Raising a lower bound a few operators at a time: 6 electrons in 5 orbitals of the molecule N[SiH]=O, with one electron added

The molecule H₃NOSi (SMILES N[SiH]=O). It lies in the xy plane. Bond lengths in Å: Si–O 1.51; Si–H6 1.45. We keep 6 electrons in 5 localized RHF/def2-SVP orbitals, and freeze the other 26. Filled in the mean field: 1 = σ(Si–H6), 2 = p(O), 3 = πz(Si–O). Empty: 4 = πz*(Si–O), 5 = σ*(Si–H6).

Let a_p and b_p remove an up and a down electron from orbital p, and E_pq = a_p†a_q + b_p†b_q. Then H = Σ h_pq E_pq + ½ Σ (pq|rs) (E_pq E_rs − δ_qr E_ps) is defined by these rounded integrals, with h_pq = h_qp and (pq|rs) = (qp|rs) = (rs|pq). Any others are set to zero. That can drop small repulsion integrals, apart from their mean field, which we add to h. With that and the rounding, this H is only a model of the active space. Energies are in millihartree.
h11 = −2134, h22 = −2723, h33 = −2675, h44 = −1758, h55 = −1522, h12 = 43, h15 = −60, h25 = −136, h34 = 329
(11|11) = 600, (11|22) = 230, (11|33) = 233, (11|44) = 311, (11|55) = 509, (22|22) = 675, (22|33) = 588, (22|44) = 345, (22|55) = 274, (33|33) = 624, (33|44) = 365, (33|55) = 272, (44|44) = 362, (44|55) = 325, (55|55) = 480
(12|12) = 3, (13|13) = 2, (14|14) = 24, (15|15) = 113, (23|23) = 30, (24|24) = 7, (25|25) = 20, (34|34) = 82, (35|35) = 5, (45|45) = 29
(11|12) = 14, (11|15) = −71, (11|25) = −27, (11|34) = 34, (22|12) = −12, (22|15) = 32, (22|25) = 70, (22|34) = −132, (33|12) = −11, (33|15) = 35, (33|25) = 55, (33|34) = −136, (44|12) = −4, (44|15) = 44, (44|25) = 8, (44|34) = −6, (55|12) = 9, (55|15) = −56, (55|25) = −17, (55|34) = 21
(12|15) = −11, (12|34) = 2, (13|14) = 7, (13|35) = 2, (13|45) = 7, (14|35) = 7, (14|45) = 24, (15|25) = 7, (15|34) = 6, (23|24) = −11, (23|35) = 4, (23|45) = −5, (24|35) = −3, (25|34) = −31, (35|45) = 8

Here we add one electron, and keep the same orbitals and geometry.

E₀ is the lowest energy of this finite-basis H for N↑ = 4 up and N↓ = 3 down electrons. Write u_p = a_p†a_p and d_p = b_p†b_p for the occupations. ⟨H⟩ is linear in the moments, the expectation values of normal-ordered products, which make up the reduced density matrices (RDMs). As H is real, we can take the state to be real, so that a product and its adjoint have the same moment. Minimizing ⟨H⟩ over all values of the moments that meet a chosen set of necessary conditions is a semidefinite program, and gives a lower bound (the variational 2-RDM method, or bootstrap).

The N-representability conditions that we impose are:
- Sum rules: ⟨(N↑ − 4)X⟩ = ⟨(N↓ − 3)X⟩ = 0, where X is 1, a_p†a_q or b_p†b_q.
- Box bounds: a product of occupations has a moment between 0 and 1, and any other moment is within ±0.5.
- ⟨A†A⟩ ≥ 0 for each single operator A that is a product of one or two creators or annihilators.
- The square O†O has ⟨O†O⟩ ≥ 0 for every real combination O of the operators in a chosen basis, so that their moment matrix ⟨A†B⟩ is positive semidefinite. It has a block for each way of changing N↑ and N↓: a†a (with b†b and 1), a†b, b†a, aa, ba, bb, a†a†, a†b†, b†b†, a, b, a† and b†. Complete blocks give the P (pair), Q (hole pair) and G (particle–hole) conditions.

This H is small enough to diagonalize, so we do that first. To make a trial state, we take the main kets of the exact lowest state, and optimize and round their amplitudes. This trial state, which we don't normalize, gives an upper bound. In its kets, pq creates the singlet pair a_p†b_q† + a_q†b_p†, pp creates a_p†b_p†, and a lone p creates a_p†.
ψ = 200|11 22 33 4⟩ − 15|22 33 55 4⟩ + 8|22 33 45 1⟩ − 5|11 25 44 3⟩ − 4|11 22 44 3⟩ − 3|11 25 33 4⟩ − 3|15 22 33 4⟩ − 2|11 33 55 4⟩ + |12 33 55 4⟩ − |13 22 44 5⟩
Its energy is U ≈ −8874.687, and its correlation energy, counted from the determinant of its most occupied natural orbitals, is 12.3. The orbitals hold 1.98, 2.00, 2.00, 1.00 and 0.02 electrons. By the gap we mean U minus the lower bound, and by a gain or loss a rise or fall of the lower bound. We also solve with complete blocks beforehand, and use that bound and E₀ to judge our progress and decide when to stop.

We start with the operators that come nearest to annihilating ψ, those whose ⟨A†A⟩ in ψ is under 0.3 times its average over all states with this number and spin:
Block a†a: all but the constant, u1, u2, u3, u4, a5†a1, a5†a2, a5†a3, a5†a4, d1, d2, d3, b4†b1, b4†b2, b4†b3, b5†b1, b5†b2 and b5†b3
Block a†b: all but a5†b1, a5†b2 and a5†b3
Block b†a: all but b4†a1, b4†a2, b4†a3, b4†a4, b5†a1, b5†a2, b5†a3 and b5†a4
Block aa: a5a1, a5a2, a5a3, a5a4
Block ba: b4a1, b5a1, b4a2, b5a2, b4a3, b5a3, b4a4, b5a4, b1a5, b2a5, b3a5, b4a5, b5a5
Block bb: all but b2b1, b3b1 and b3b2
Block a†b†: all but a5†b4† and a5†b5†
Block b†b†: all but b4†b5†
Block a: a5
Block b: b4, b5
Block a†: all but a5†
Block b†: b1†, b2†, b3†
The bound is then −9201.

At each step we look for single operators or small groups that would rule out the current minimizer, and shortlist them, mainly by cheap estimates that use ψ. We try each candidate by solving again, and keep the one that raises the bound most per operator. Those that we show or work through are picked afterwards: the winner, and a sample that favours large gains and violations. Choices are made before rounding, and ties or very near ties are broken arbitrarily. Gains, losses and computed bounds follow from the rounded gaps, so a very small gain or loss shows as zero. Moments, matrix entries, weights and other diagnostics are each rounded from unrounded values, so they can disagree in the last digits, or show as zero when small. Numbers are computed in floating point unless they are called proved. Proved bounds are rounded outwards, and the windows between them come from the printed numbers, as do percentages. By the minimizer we mean the optimal moments, taken near their analytic centre if they aren't unique.

The dual solution is a certificate: it writes ⟨H⟩ as the bound plus nonnegative terms, such as weighted squares. A term's slack is its value in ψ, so the slacks add up to the gap and show where the bound, or ψ, falls short. In a tight certificate, an operator's square can therefore have a large weight only if the operator nearly annihilates ψ. A certificate's split into squares isn't unique, so squares that we quote in different places can come from different splits.

Step 1. The gap is 326. We try 30 candidates, and show 9.
Terms with most slack, taking at most one from each block: 226(0.5 + ⟨a1†b1†b5a5⟩) has 96; 62(0.5 − ⟨a2†b3†b4a5⟩) has 29; 56(0.5 + ⟨b2†b3†b5b4⟩) has 27.
(a) The minimizer has ⟨b1†b5⟩ = −0.5 (−0.05 in ψ; coefficient −120 in ⟨H⟩, counting every term with this moment), ⟨d1a1†a5⟩ = −0.5 (−0.01 in ψ; coefficient −142 in ⟨H⟩), ⟨a1†b1†b5a5⟩ = −0.5 (−0.07 in ψ; coefficient 226 in ⟨H⟩), ⟨d1⟩ = 1, ⟨d5⟩ = 0, ⟨u1d1⟩ = 1, ⟨u1d5⟩ = 0, ⟨u5d1⟩ = 0 and ⟨u1b1†b5⟩ = −0.5. For O = a1†b1 + a1†b5 − 0.7 a5†b1,
⟨O†O⟩ = [⟨d1⟩ − ⟨u1d1⟩] + [⟨d5⟩ − ⟨u1d5⟩] + 0.49[⟨d1⟩ − ⟨u5d1⟩] + 2[⟨b1†b5⟩ − ⟨u1b1†b5⟩] + 1.4⟨d1a1†a5⟩ + 1.4⟨a1†b1†b5a5⟩ = 0.00 + 0.00 + 0.49 + 0.00 − 0.70 − 0.70 = −0.91, against 0.37 in ψ.
Adding a5†b1 would constrain ⟨a1†b1†b5a5⟩, ⟨a4†b1†b4a5⟩, ⟨a2†b1†b5a5⟩, ⟨a3†b1†b4a5⟩ and 3 more, whose box-bound terms have slack 96 + 22 + 7 + 7 + 8 = 140. It gains 204.
(b) The minimizer has ⟨a2†a5⟩ = −0.5 (−0.01 in ψ; coefficient −272 in ⟨H⟩), ⟨a2†b1†b5a5⟩ = −0.5 (0.00 in ψ; coefficient 14 in ⟨H⟩), ⟨u2b1†b5⟩ = −0.5 (−0.05 in ψ; coefficient 64 in ⟨H⟩), ⟨u2⟩ = 1, ⟨u5⟩ = 0, ⟨u2d1⟩ = 1, ⟨u2d5⟩ = 0 and ⟨d1a2†a5⟩ = −0.5. For O = b1†a2 + b1†a5 − 0.7 b5†a2,
⟨O†O⟩ = [⟨u2⟩ − ⟨u2d1⟩] + [⟨u5⟩ − ⟨u5d1⟩] + 0.49[⟨u2⟩ − ⟨u2d5⟩] + 2[⟨a2†a5⟩ − ⟨d1a2†a5⟩] + 1.4⟨u2b1†b5⟩ + 1.4⟨a2†b1†b5a5⟩ = 0.00 + 0.00 + 0.49 + 0.00 − 0.70 − 0.70 = −0.91, against 0.42 in ψ.
Adding b5†a2 would constrain ⟨a2†b2†b5a5⟩, ⟨a2†b1†b5a5⟩, ⟨u2b1†b5⟩, ⟨u2b2†b5⟩ and ⟨a2†a5⟩, whose box-bound terms have slack 20 + 7 + 6 + 1 + 1 = 35. It gains 77.
(c) For O = b5a1 + 0.4 b1a1,
⟨O†O⟩ = ⟨u1d5⟩ + 0.16⟨u1d1⟩ + 0.8⟨u1b1†b5⟩ = 0.00 + 0.16 − 0.40 = −0.24, against 0.12 in ψ.
Adding b1a1 would constrain ⟨a1†b1†b5a5⟩, ⟨u1b1†b5⟩ and ⟨d1a1†a5⟩, whose box-bound terms have slack 96 + 4 + 3 = 103. It gains 158.
Gains from other candidates: u2, b5†b1 and b5†b2 → 234; a5†b2 → 60; b1a1, b2a1 and b1a2 → 182; b3b2 → 37; a5†b4† → 99; a5†b5† → 223.
We keep a5†b5†, which puts a pair into σ*(Si–H6). To see why a1†b1† and a5†b5† go together, note that a1†b1†|22 33 55 4⟩ = a5†b5†|11 22 33 4⟩. These kets have amplitudes −15 and 200 in ψ, so they cancel in a1†b1† + 0.075 a5†b5†. Its square averages to 0.000002 in ψ, against 0.0056 for a1†b1† alone. The new certificate has a5†b5† in the square of a1†b1† − 0.4 a5†b1† − 0.19 a1†b5† + 0.11 a5†b5† + …, with weight 1001, and its cross terms with a5†b5† supply all of the coefficient 226 of ⟨a1†b1†b5a5⟩ in ⟨H⟩.

Step 2. The gap is 103.1. We try 31 candidates, and show 12.
Terms with most slack: 62(0.5 − ⟨a2†b3†b4a5⟩) has 29; 56(0.5 + ⟨b2†b3†b5b4⟩) has 27.
(a) The minimizer has ⟨b1†b3†b5b4⟩ = −0.5 (0.00 in ψ; coefficient 2 in ⟨H⟩), ⟨b2†b3†b5b4⟩ = −0.5 (−0.02 in ψ; coefficient 56 in ⟨H⟩), ⟨d3⟩ = 1.00, ⟨d5⟩ = 0.00, ⟨d1d5⟩ = 0, ⟨d2d5⟩ = 0.00, ⟨d3d4⟩ = 0.01 and ⟨d5b1†b2⟩ = 0. For O = b1†b5 + b2†b5 − 0.7 b4†b3,
⟨O†O⟩ = [⟨d5⟩ − ⟨d1d5⟩] + [⟨d5⟩ − ⟨d2d5⟩] + 0.49[⟨d3⟩ − ⟨d3d4⟩] − 2⟨d5b1†b2⟩ + 1.4⟨b1†b3†b5b4⟩ + 1.4⟨b2†b3†b5b4⟩ = 0.00 + 0.00 + 0.49 + 0.00 − 0.70 − 0.70 = −0.91, against 0.47 in ψ.
Adding b4†b3 would constrain ⟨a2†b3†b4a5⟩, ⟨b2†b3†b5b4⟩, ⟨a1†b3†b4a5⟩ and ⟨b1†b3†b5b4⟩, whose box-bound terms have slack 29 + 27 + 6 + 1 = 63. It gains 67.1.
(b) The minimizer has ⟨a3†b1†b4a5⟩ = −0.5 (0.00 in ψ; coefficient 14 in ⟨H⟩) and ⟨a2†b3†b4a5⟩ = 0.5 (0.02 in ψ; coefficient −62 in ⟨H⟩). For A = a2†b3†, B = a3†b1† and C = a5†b4†,
⟨A†A⟩ = 1 − ⟨u2⟩ − ⟨d3⟩ + ⟨u2d3⟩ = 0
⟨A†B⟩ = ⟨a2†b3†b1a3⟩ = 0, ⟨B†B⟩ = 1 − ⟨u3⟩ − ⟨d1⟩ + ⟨u3d1⟩ = 0
⟨A†C⟩ = ⟨a2†b3†b4a5⟩ = 0.5, ⟨B†C⟩ = ⟨a3†b1†b4a5⟩ = −0.5, ⟨C†C⟩ = 1 − ⟨u5⟩ − ⟨d4⟩ + ⟨u5d4⟩ = 0.99
So O = A − B − 0.7C has ⟨O†O⟩ = −0.91, against 0.44 in ψ.
Adding a5†b4† would constrain ⟨a2†b3†b4a5⟩, ⟨a4†b1†b4a5⟩, ⟨a3†b1†b4a5⟩, ⟨a1†b3†b4a5⟩ and ⟨a3†b2†b4a5⟩, whose box-bound terms have slack 29 + 22 + 7 + 6 + 3 = 67. It gains 74.0.
(c) The minimizer has ⟨a2†b3†b4a5⟩ = 0.5 (0.02 in ψ; coefficient −62 in ⟨H⟩), ⟨u2⟩ = 1.00, ⟨u5⟩ = 0.01, ⟨u2d4⟩ = 0.01 and ⟨u5d3⟩ = 0.01. For O = b3†a5 + 0.4 b4†a2,
⟨O†O⟩ = [⟨u5⟩ − ⟨u5d3⟩] + 0.16[⟨u2⟩ − ⟨u2d4⟩] − 0.8⟨a2†b3†b4a5⟩ = 0.00 + 0.16 − 0.40 = −0.24, against 0.14 in ψ.
Adding b4†a2 would constrain ⟨a2†b3†b4a5⟩, whose box-bound term has slack 29. It gains 33.2.
Gains from other candidates: u1, a5†a2 and b5†b1 → 34.3; a5†a2 → 28.0; b4†b1 → 35.6; a5†b2 → 3.1; a5†b3 → 40.0; b4†a1 → 10.8; b4†a4 → 26.6; b3a1, b3a2 and b1a4 → 59.5; b1a4 → 21.2.
We keep a5†b4†, which puts a pair into πz*(Si–O) and σ*(Si–H6). Note that a4†b1†|22 33 45 1⟩ = −a5†b4†|11 22 33 4⟩. These kets have amplitudes 8 and 200 in ψ, so they cancel in a4†b1† + 0.04 a5†b4†. Its square averages to 0.000005 in ψ, against 0.0016 for a4†b1† alone. The new certificate has a5†b4† in the square of a2†b3† − 0.77 a4†b1† − 0.23 a3†b1† − 0.07 a5†b4† + …, with weight 462, and its cross terms with a5†b4† supply all of the coefficient −62 of ⟨a2†b3†b4a5⟩ in ⟨H⟩.

Step 3. The gap is 29.05. We try 29 candidates.
Slack in each block or other part of the certificate, leaving out any that rounds to zero: box bounds 27.6, a†a 0.4, a†b 0.3, a†b† 0.7, b†b† 0.1.
Terms with most slack: 56(0.5 + ⟨b2†b3†b5b4⟩) has 27.
The off-diagonal moments that lower the minimizer's energy most, relative to ψ, are ⟨b2†b3†b5b4⟩ = −0.5 (−0.02 in ψ; coefficient 56 in ⟨H⟩), ⟨a2†a5⟩ = −0.006 (−0.014 in ψ; coefficient −272 in ⟨H⟩) and ⟨b1†b3†b5b4⟩ = −0.5 (0.00 in ψ; coefficient 2 in ⟨H⟩).
As a check, we then solve for each operator not yet in block a†a, with these gains: the constant → 0.12; u1 → 0.11; u2 → 0.12; u3 → 0.12; u4 → 0.12; a5†a1 → 0.20; a5†a2 → 0.03; a5†a3 → 0.00; a5†a4 → 0.02; d1 → 0.11; d2 → 0.12; d3 → 0.12; b4†b1 → 1.25; b4†b2 → 25.36; b4†b3 → 26.66; b5†b1 → 1.28; b5†b2 → 24.84; b5†b3 → 26.54.
And for each not yet in block a†b: a5†b1 → 0.38; a5†b2 → 0.04; a5†b3 → 0.04.
And for each not yet in block ba: b1a1 → 0.35; b2a1 → 0.00; b3a1 → 0.00; b1a2 → 0.07; b2a2 → 0.00; b3a2 → 0.00; b1a3 → 0.07; b2a3 → 0.00; b3a3 → 0.00; b1a4 → 0.09; b2a4 → 0.00; b3a4 → 0.00.
And for each not yet in block bb: b2b1 → 0.09; b3b1 → 1.08; b3b2 → 25.30.
And for each not yet in block b†b†: b4†b5† → 27.83.
And for each not yet in block b: b1 → 0.06; b2 → 0.00; b3 → 0.00.
The best of these is also the best of our candidates. We keep b4†b5†, which puts a pair into πz*(Si–O) and σ*(Si–H6). Note that b2†b3†|11 25 44 3⟩ = b4†b5†|11 22 33 4⟩. These kets have amplitudes −5 and 200 in ψ, so they cancel in b2†b3† + 0.025 b4†b5†. Its square averages to 0.0000003 in ψ, against 0.00062 for b2†b3† alone. The new certificate has b4†b5† in the square of b2†b3† + 0.12 b2†b4† + 0.1 b3†b5† + 0.04 b4†b5† + …, with weight 623, and its cross terms with b4†b5† supply all of the coefficient 56 of ⟨b2†b3†b5b4⟩ in ⟨H⟩.

Step 4. The gap is 1.218. We try 26 candidates.
Terms with most slack: the square of a2†b2† + 0.74 a1†b1† + 0.45 a4†b3† + 0.29 a3†b3† + … with weight 445 has 0.22; the square of b1†b4† + 0.92 b2†b4† + 0.81 b3†b5† + 0.43 b1†b3† + … with weight 30 has 0.22.
Off the diagonal, the energy is lowered most by ⟨a1†b1†b5a5⟩ = −0.079 (−0.074 in ψ; coefficient 226 in ⟨H⟩), ⟨u2b2†b5⟩ = −0.020 (−0.014 in ψ; coefficient 140 in ⟨H⟩), ⟨u3b2†b5⟩ = −0.020 (−0.014 in ψ; coefficient 110 in ⟨H⟩) and ⟨d3b2†b5⟩ = −0.020 (−0.015 in ψ; coefficient 102 in ⟨H⟩).
As a check, we then solve for each operator not yet in block a†a, with these gains: the constant → 0.010; u1 → 0.010; u2 → 0.011; u3 → 0.010; u4 → 0.009; a5†a1 → 0.163; a5†a2 → 0.025; a5†a3 → 0.000; a5†a4 → 0.002; d1 → 0.009; d2 → 0.010; d3 → 0.010; b4†b1 → 0.148; b4†b2 → 0.005; b4†b3 → 0.116; b5†b1 → 0.141; b5†b2 → 0.047; b5†b3 → 0.027.
And for each not yet in block a†b: a5†b1 → 0.255; a5†b2 → 0.033; a5†b3 → 0.022.
And for each not yet in block ba: b1a1 → 0.198; b2a1 → 0.000; b3a1 → 0.000; b1a2 → 0.000; b2a2 → 0.000; b3a2 → 0.000; b1a3 → 0.000; b2a3 → 0.000; b3a3 → 0.000; b1a4 → 0.000; b2a4 → 0.000; b3a4 → 0.000.
The best of these is also the best of our candidates. We keep a5†b1, which moves an electron from σ(Si–H6) to σ*(Si–H6) and flips its spin. Note that a1†b5|22 33 55 4⟩ = −a5†b1|11 22 33 4⟩. These kets have amplitudes −15 and 200 in ψ, so they cancel in a1†b5 − 0.075 a5†b1. Its square averages to 0.000032 in ψ, against 0.0056 for a1†b5 alone.

If a square averages to −v at the minimizer, forcing it up to zero should raise the bound by about kv²/2, where k is its stiffness. A new operator often gains more than that, since it allows other squares too. One extra solve gives the stiffness of every square: 1/k = gᵀ(∇²Φ)⁻¹g, where g is the gradient of that average with respect to the independent moments, and Φ = −μ Σ log det is the interior-point solver's barrier, summed over the blocks and scalar inequalities, at the central path's point with μ = gap/200. These estimates can be a poor guide, so we leave them out at steps where box bounds account for much of the gap.

Step 5. The gap is 0.963. We try 25 candidates, and show 8.
The minimizer has ⟨a2†b2†b5a5⟩ = −0.020 (−0.010 in ψ; coefficient 40 in ⟨H⟩) and ⟨b2†b5⟩ = −0.021 (−0.014 in ψ; coefficient −272 in ⟨H⟩). For A = a5†b5, B = a2†b5, C = a5†b1 and D = a5†b2,
⟨A†A⟩ = ⟨d5⟩ − ⟨u5d5⟩ = 0.00318
⟨A†B⟩ = −⟨d5a2†a5⟩ = −0.00039, ⟨B†B⟩ = ⟨d5⟩ − ⟨u2d5⟩ = 0.0002
⟨A†C⟩ = ⟨b1†b5⟩ − ⟨u5b1†b5⟩ = −0.0558, ⟨B†C⟩ = −⟨a2†b1†b5a5⟩ = 0.007, ⟨C†C⟩ = ⟨d1⟩ − ⟨u5d1⟩ = 0.99
⟨A†D⟩ = ⟨b2†b5⟩ − ⟨u5b2†b5⟩ = −0.021, ⟨B†D⟩ = −⟨a2†b2†b5a5⟩ = 0.020, ⟨C†D⟩ = ⟨b1†b2⟩ − ⟨u5b1†b2⟩ = 0.00, ⟨D†D⟩ = ⟨d2⟩ − ⟨u5d2⟩ = 0.99
So O = A − 0.8B + 0.06C + 0.04D has ⟨O†O⟩ = −0.0012, against 0.00095 in ψ.
Adding a5†b2 would give the enlarged matrix the lowest eigenvalue −0.00084, whose eigenvector's square has stiffness 160000, which suggests a gain of 0.056. It gains 0.051.
Other candidates:
add | lowest eigenvector of the enlarged matrix | eigenvalue −v | eigenvector's square in ψ | k | kv²/2 | gain
u1, a5†a1 | b1†b5 + 0.1 b1†b2 + 0.09 a2†a5 − 0.09 a2†a1 + … | −0.0016 | 0.00018 | 110000 | 0.14 | 0.146
u1, a5†a2, b4†b3 | 0.7 b2†b5 + 0.6 a2†a5 − 0.3 b3†b4 − 0.2 a2†a1 + … | −0.0019 | 0.00055 | 160000 | 0.29 | 0.400
u2 | 0.6 a2†a5 − 0.5 a3†a4 − 0.4 a2†a1 + 0.015 u2 + … | −0.000074 | 0.00065 | 560000 | 0.002 | 0.004
u4 | 0.6 a2†a5 − 0.5 a3†a4 − 0.4 a2†a1 + 0.015 u4 + … | −0.000069 | 0.00065 | 510000 | 0.001 | 0.004
d3 | 0.6 a2†a5 − 0.5 a3†a4 − 0.4 a2†a1 + 0.016 d3 + … | −0.000080 | 0.00069 | 530000 | 0.002 | 0.004
b4†b3 | 0.7 a2†a5 + 0.6 b2†b5 − 0.3 a2†a1 − 0.05 b4†b3 + … | −0.0013 | 0.00040 | 140000 | 0.12 | 0.150
a1†a2†, a2†a5† | 0.7 a1†a2† − 0.7 a2†a5† | −0.00082 | 0 | 87000 | 0.029 | 0.019
We keep b4†b3, which moves an electron from πz(Si–O) to πz*(Si–O). Note that b2†b5|11 25 44 3⟩ = −b4†b3|11 22 33 4⟩. These kets have amplitudes −5 and 200 in ψ, so they cancel in b2†b5 − 0.025 b4†b3. Its square averages to 0.00035 in ψ, against 0.0010 for b2†b5 alone.

Step 6. The gap is 0.813. We try 25 candidates, and show 13.
Terms with most slack: the square of a2†b2† + 0.54 a1†b1† + 0.48 a4†b3† + 0.34 a3†b3† + … with weight 402 has 0.17; the square of b3†b1 + 0.82 a3†a2 + 0.69 a4†a2 − 0.52 b2†b3 + … with weight 106 has 0.13.
(a) The minimizer has ⟨d1d5⟩ = 0.0017 (0.0010 in ψ) and ⟨a1†b1†b5a5⟩ = −0.0766 (−0.0741 in ψ; coefficient 226 in ⟨H⟩). For A = b1†b5, B = a5†a1 and C = u1,
⟨A†A⟩ = ⟨d5⟩ − ⟨d1d5⟩ = 0.00827
⟨A†B⟩ = ⟨a1†b1†b5a5⟩ = −0.0766, ⟨B†B⟩ = ⟨u1⟩ − ⟨u1u5⟩ = 0.99
⟨A†C⟩ = ⟨u1b1†b5⟩ = −0.0552, ⟨B†C⟩ = 0, ⟨C†C⟩ = ⟨u1⟩ = 0.99
So O = A + 0.08B + 0.06C has ⟨O†O⟩ = −0.00071, against 0.00013 in ψ.
Adding u1 and a5†a1 would give eigenvalue −0.0012 and stiffness 82000, so we expect 0.059. They gain 0.118, and separately they gain 0.085 and 0.014.
(b) The minimizer has ⟨d3d4⟩ = 0.0028 (0.0016 in ψ) and ⟨b2†b3†b5b4⟩ = −0.034 (−0.025 in ψ; coefficient 56 in ⟨H⟩). For A = b3†b4, B = a5†a2, C = b5†b2 and D = d1,
⟨A†A⟩ = ⟨d4⟩ − ⟨d3d4⟩ = 0.00165
⟨A†B⟩ = ⟨a2†b3†b4a5⟩ = 0.030, ⟨B†B⟩ = ⟨u2⟩ − ⟨u2u5⟩ = 0.99
⟨A†C⟩ = −⟨b2†b3†b5b4⟩ = 0.034, ⟨B†C⟩ = ⟨a2†b5†b2a5⟩ = 0.00, ⟨C†C⟩ = ⟨d2⟩ − ⟨d2d5⟩ = 0.99
⟨A†D⟩ = ⟨d1b3†b4⟩ = 0.019, ⟨B†D⟩ = ⟨d1a2†a5⟩ = −0.01, ⟨C†D⟩ = ⟨d1b2†b5⟩ = −0.02, ⟨D†D⟩ = ⟨d1⟩ = 0.99
So O = A − 0.03B − 0.03C − 0.02D has ⟨O†O⟩ = −0.00081, against 0.000076 in ψ.
Adding a5†a2, d1 and b5†b2 would give eigenvalue −0.0018 and stiffness 210000, so we expect 0.34. They gain 0.396, and separately they gain 0.019, 0.081 and 0.029.
Gains from other candidates: u1 → 0.085; u1, a5†a2 and b5†b2 → 0.391; u3 → 0.091; u4 → 0.088; d2 → 0.097; d3 → 0.091; b5†b3 → 0.020; a5†b2 → 0.064; a5†b3 → 0.038; b1a1, b2a2 and b3a4 → 0.040; a2†a3† and a2†a4† → 0.025.
We keep a5†a2, d1 and b5†b2.

With 8 operators added, the bound is −8875.104 and the gap is 0.417. We stop here, because little is left to gain in this way.

To judge what completing one block would gain, we can add up kv²/2 over the negative eigenvectors that it would have at the last minimizer:
block | lowest eigenvalue | Σ kv²/2 | gain
a†a | −0.00074 | 0.12 | 0.206
a†b | −0.00056 | 0.054 | 0.095
b†a | 0.0001 | 0 | 0.000
aa | 0.0032 | 0 | 0.000
ba | −0.00031 | 0.024 | 0.039
bb | 0.0001 | 0 | 0.000
a†a† | −0.00067 | 0.061 | 0.093
Completing every block, which gives all of P, Q and G, would leave a gap of 0.183. Adding the T1 and T2 conditions as well, ⟨O†O + OO†⟩ ≥ 0 for every cubic O, would leave 0.171.

To see which of the first 5 choices still matter, we take each out of the final basis in turn:
operators | gain when added | loss if removed now
a5†b5† | 223 | 19.70
a5†b4† | 74.0 | 4.33
b4†b5† | 27.83 | 0.424
a5†b1 | 0.255 | 0.301
b4†b3 | 0.150 | 0.243

A cheaper search takes the candidate with the highest score per operator at each step, without trying the others. Let −v be the lowest eigenvalue that the candidate's block would have at the minimizer, and s the average in ψ of that eigenvector's square. From the same start, each score picks up to 8 operators, and stops sooner if it finds no candidate that fits. These are its picks, and the gap after each:
By the violation v: a5†b5† → 103.1; a5†b4† → 29.05; b4†b5† → 1.218; a5†b1 → 0.963; b4†b3 → 0.813; u1 and a5†a1 → 0.695; a5†a2 → 0.533.
By the relative violation v/(v + s): a5†b5† → 103.1; b1a1 → 102.6; a5†b4† → 28.70; a5†b1 → 28.67; a5†b3 → 28.64; b4†b5† → 0.938; b4†b1 → 0.884; b4†b3 → 0.752.
By their product v²/(v + s): a5†b5† → 103.1; a5†b4† → 29.05; b4†b5† → 1.218; a5†b1 → 0.963; b4†b3 → 0.813; u1, a5†a2 and b5†b2 → 0.422.
The search above left 0.417 after 8 operators.

The sum-of-squares certificate for the conditions that we chose, rounded to rational numbers and verified in exact arithmetic, proves E₀ ≥ −8875.105. These are some of its main squares:
weight | operator | slack
1139 | a1†b1† − 0.11 a1†b5† − 0.1 a5†b1† + 0.09 a5†b5† + … | 0.025
511 | a5†b1† + 0.16 a1†b5† − 0.06 a5†b5† + 0.05 a4†b4† + … | 0.001
423 | a4†b1† + 0.29 a3†b1† + 0.18 a1†b3† + 0.08 a5†b3† + … | 0.006
229 | a1†b5 + 0.33 a5†b5 − 0.16 a3†b4 − 0.13 a2†b5 + … | 0.013
179 | a2†a5 − 0.81 b3†b4 + 0.78 b2†b5 − 0.21 a3†a4 + … | 0.024
131 | a5†b5 + 0.84 a2†b2 − 0.28 a4†b4 + 0.23 a2†b5 + … | 0.003
Since a1†b1† puts an electron into the nearly full σ(Si–H6), it nearly annihilates ψ, and its square averages to only 0.0056 there.

With the trial state, we have proved −8875.105 ≤ E₀ ≤ −8874.687, a window of 0.418, or 3.4% of ψ's correlation energy. Our earlier diagonalization gave E₀ ≈ −8874.858, so the lower bound is off by 0.247 and the upper by 0.171.